The low levels of Be₂He₂H₄¹⁵⁺ as a piece of the honeycomb lattice

Nuclei 1–8, of charges 1, 2, 4, 1, 1, 4, 2, 1, are fixed in the xy plane at (0,3), (2,3), (3,2), (3,4), (5,0), (5,2), (6,1) and (8,1), with x in units of 0.25 and y in units of 0.25√3. An electron in ℝ³, at distances r₁, …, r₈ from them, has H = −½Δ − 1/r₁ − 2/r₂ − 4/r₃ − 1/r₄ − 1/r₅ − 4/r₆ − 2/r₇ − 1/r₈ in atomic units. Which levels lie below −14.045, and in what order?

Bounds are rounded outwards (lower ones down, upper ones up). Gaps come from the printed bounds.

The point group C₂h makes the sites within {1,8}, {2,7}, {3,6} and {4,5} equivalent. Its 4 symmetry sectors are named here by a function that belongs to each, about the centroid, (s) being the invariant one. The second level of (s) is called 2(s). One s orbital on each of the 8 sites spans 4×(s) and 4×(x), and the 24 p orbitals span 8×(s), 8×(x), 4×(z) and 4×(xz).

The table gives the distances Rᵢⱼ and, from their unrounded values, the potential of the other charges Zⱼ and ⟨H⟩ (rounded up) in each nucleus's own 1s orbital.
site | to 1 | to 2 | to 3 | to 4 | to 5 | to 6 | to 7 | to 8 | Σ Zⱼ/Rᵢⱼ | 1s energy
1 | 0 | 0.5 | 0.866 | 0.866 | 1.80 | 1.32 | 1.73 | 2.18 | 15.0 | −10.6
2 | 0.5 | 0 | 0.5 | 0.5 | 1.5 | 0.866 | 1.32 | 1.73 | 19.4 | −17.6
3 | 0.866 | 0.5 | 0 | 0.866 | 1 | 0.5 | 0.866 | 1.32 | 18.4 | −25.6
4 | 0.866 | 0.5 | 0.866 | 0 | 1.80 | 1 | 1.5 | 1.80 | 16.2 | −11.2

By Birman–Schwinger, the levels below −(5.3)²/2 are as many as the eigenvalues above 5.3 of Σ ZᵢPᵢₙ/n, where Zᵢ is site i's charge and Pᵢₙ projects on its shell n of Sturmians (hydrogen orbitals with exponent 5.3) in the inner product of −½Δ + 14.045. Past shell N, replacing 1/n by 0 can only lower that count, and by 1/(N+1) only raise it. The larger count is finite once 16/(N+1) < 5.3, from N = 3 on. Interval arithmetic gives these numbers of levels in each sector, and of states in all:
N | (s) | (x) | (z) | others | states | time
2 | ≥1 | ≥0 | ≥0 | ≥0 | ≥1 | 10 ms
3 | 1–3 | 1–3 | 0–1 | 0 | 2–7 | 40 ms
4 | 1–2 | 2 | 0–1 | 0 | 3–5 | 50 ms
6 | 2 | 2 | 1 | 0 | 5 | 0.2 s
So exactly 5 states, not counting spin, lie below −14.045.

Moving the exponent from 5.3 until a count changes encloses each level E.
level | N=4 (0.2 s) | N=6 (0.3 s) | N=10 (2.7 s) | functions | last gap/(−E)
1(s) | [−29.0, −25.2] | [−28.24, −27.33] | [−28.03, −27.84] | 880 | 0.7%
2(s) | [−17.4, −12.5] | [−16.4, −15.0] | [−16.12, −15.96] | 880 | 1%
1(x) | [−23.3, −18.2] | [−22.1, −20.6] | [−21.77, −21.53] | 880 | 1%
2(x) | [−18.0, −14.5] | [−17.18, −16.41] | [−17.01, −16.88] | 880 | 0.8%
1(z) | [−15.8, −13.5] | [−15.41, −15.05] | [−15.351, −15.323] | 660 | 0.2%
Of 8 pairs of levels in different sectors, these columns order 5, 7 and 8. N = 10 proves 1(s) < 1(x) < 2(x) < 2(s) < 1(z).

The first excitation, to 1(x), costs between 6.07 and 6.50.

With all lengths times 0.5, N = 10 gives 1(s) in [−43.352, −43.278], 1(x) in [−28.800, −28.732], 2(x) in [−22.672, −22.636], 2(s) in [−19.791, −19.704] and 1(z) in [−21.082, −21.069]. So on the way 2(s) crosses 1(z).